Diamagnetism and the Landau bound combined

(a) A particle in the plane has H = Π² + V, where Π = p − A and ħ = 2m = 1. The field curl A is B = r²/2 + 6, and V = 4r² − 1/(2r). Enclose its lowest energy E₀ over all angular momenta.
(b) As in (a), with V = 4r² − 1/r.

Bounds are rounded outwards (lower ones down, upper ones up). Gaps and percentages come from the rounded numbers as printed.

(a) As [Π₁, Π₂] = iB, Π² − B is a square. By the diamagnetic inequality also Π² ≥ div W − W² for any radial field W, with div W = W′ + W/r. Mixing them in shares θ and 1 − θ gives H ≥ U = V + θB + (1 − θ)(div W − W²).

θ = 0 with W = 3r/2 + 1/2 has
  U = 4r² − 1/(2r) + (−9r²/4 − 3r/2 + 11/4 + 1/(2r)) = 7r²/4 − 3r/2 + 11/4
  U − 17/7 = 7r²/4 − 3r/2 + 9/28 = (7/4)(r − 3/7)² ≥ 0
so E₀ ≥ 17/7 > 2.428.

θ = 2/3 with W = 2r + 3/2 has
  U = 4r² − 1/(2r) + (2/3)(r²/2 + 6) + (1/3)(−4r² − 6r + 7/4 + 3/(2r)) = 3r² − 2r + 55/12
  U − 17/4 = 3r² − 2r + 1/3 = 3(r − 1/3)² ≥ 0
so E₀ ≥ 17/4 = 4.25.

Upper bound. Take A azimuthal, of size r³/8 + 3r. Radial states see the potential r⁶/64 + 3r⁴/4 + 13r² − 1/(2r). The state ψ = e^(−a²r²/2) has ⟨rⁿ⁺²⟩/⟨rⁿ⟩ = (n + 2)/(2a²) and ⟨r⟩ = √π/(2a), and kinetic energy a². So ⟨H⟩ = a² + 3/(32a⁶) + 3/(2a⁴) + 13/a² − √π·a/2, which has a minimum near a = 2.05, and a = 2 gives E₀ ≤ 4 + 3/2048 + 3/32 + 13/4 − √π = 15043/2048 − √π < 5.573.

So 4.250 ≤ E₀ ≤ 5.573, a gap of 20% of ⟨Π²⟩ (6.47). Numerically (uncertified) E₀ ≈ 5.5293. On the same scale the lower bounds 2.428 and 4.250 miss it by 48% and 20%, and the upper by 0.68%.

(b) θ = 0 with W = r + 1 has
  U = 4r² − 1/r + (−r² − 2r + 1 + 1/r) = 3r² − 2r + 1
  U − 2/3 = 3r² − 2r + 1/3 = 3(r − 1/3)² ≥ 0
so E₀ ≥ 2/3 > 0.66.

θ = 1/2 with W = r + 2 has
  U = 4r² − 1/r + (1/2)(r²/2 + 6) + (1/2)(−r² − 4r − 2 + 2/r) = 15r²/4 − 2r + 2
  U − 26/15 = 15r²/4 − 2r + 4/15 = (15/4)(r − 4/15)² ≥ 0
so E₀ ≥ 26/15 > 1.73.

Upper bound. Take A azimuthal, of size r³/8 + 3r. Radial states see the potential r⁶/64 + 3r⁴/4 + 13r² − 1/r. The state ψ = e^(−a²r²/2) has ⟨rⁿ⁺²⟩/⟨rⁿ⟩ = (n + 2)/(2a²) and ⟨r⟩ = √π/(2a), and kinetic energy a². So ⟨H⟩ = a² + 3/(32a⁶) + 3/(2a⁴) + 13/a² − √π·a, which has a minimum near a = 2.19, and a = 9/4 gives E₀ ≤ 81/16 + 128/177147 + 128/2187 + 208/81 − 9√π/4 < 3.71.

So 1.73 ≤ E₀ ≤ 3.71, a gap of 29% of ⟨Π²⟩ (6.93). Numerically (uncertified) E₀ ≈ 3.529. On the same scale the lower bounds 0.66 and 1.73 miss it by 41% and 26%, and the upper by 2.6%.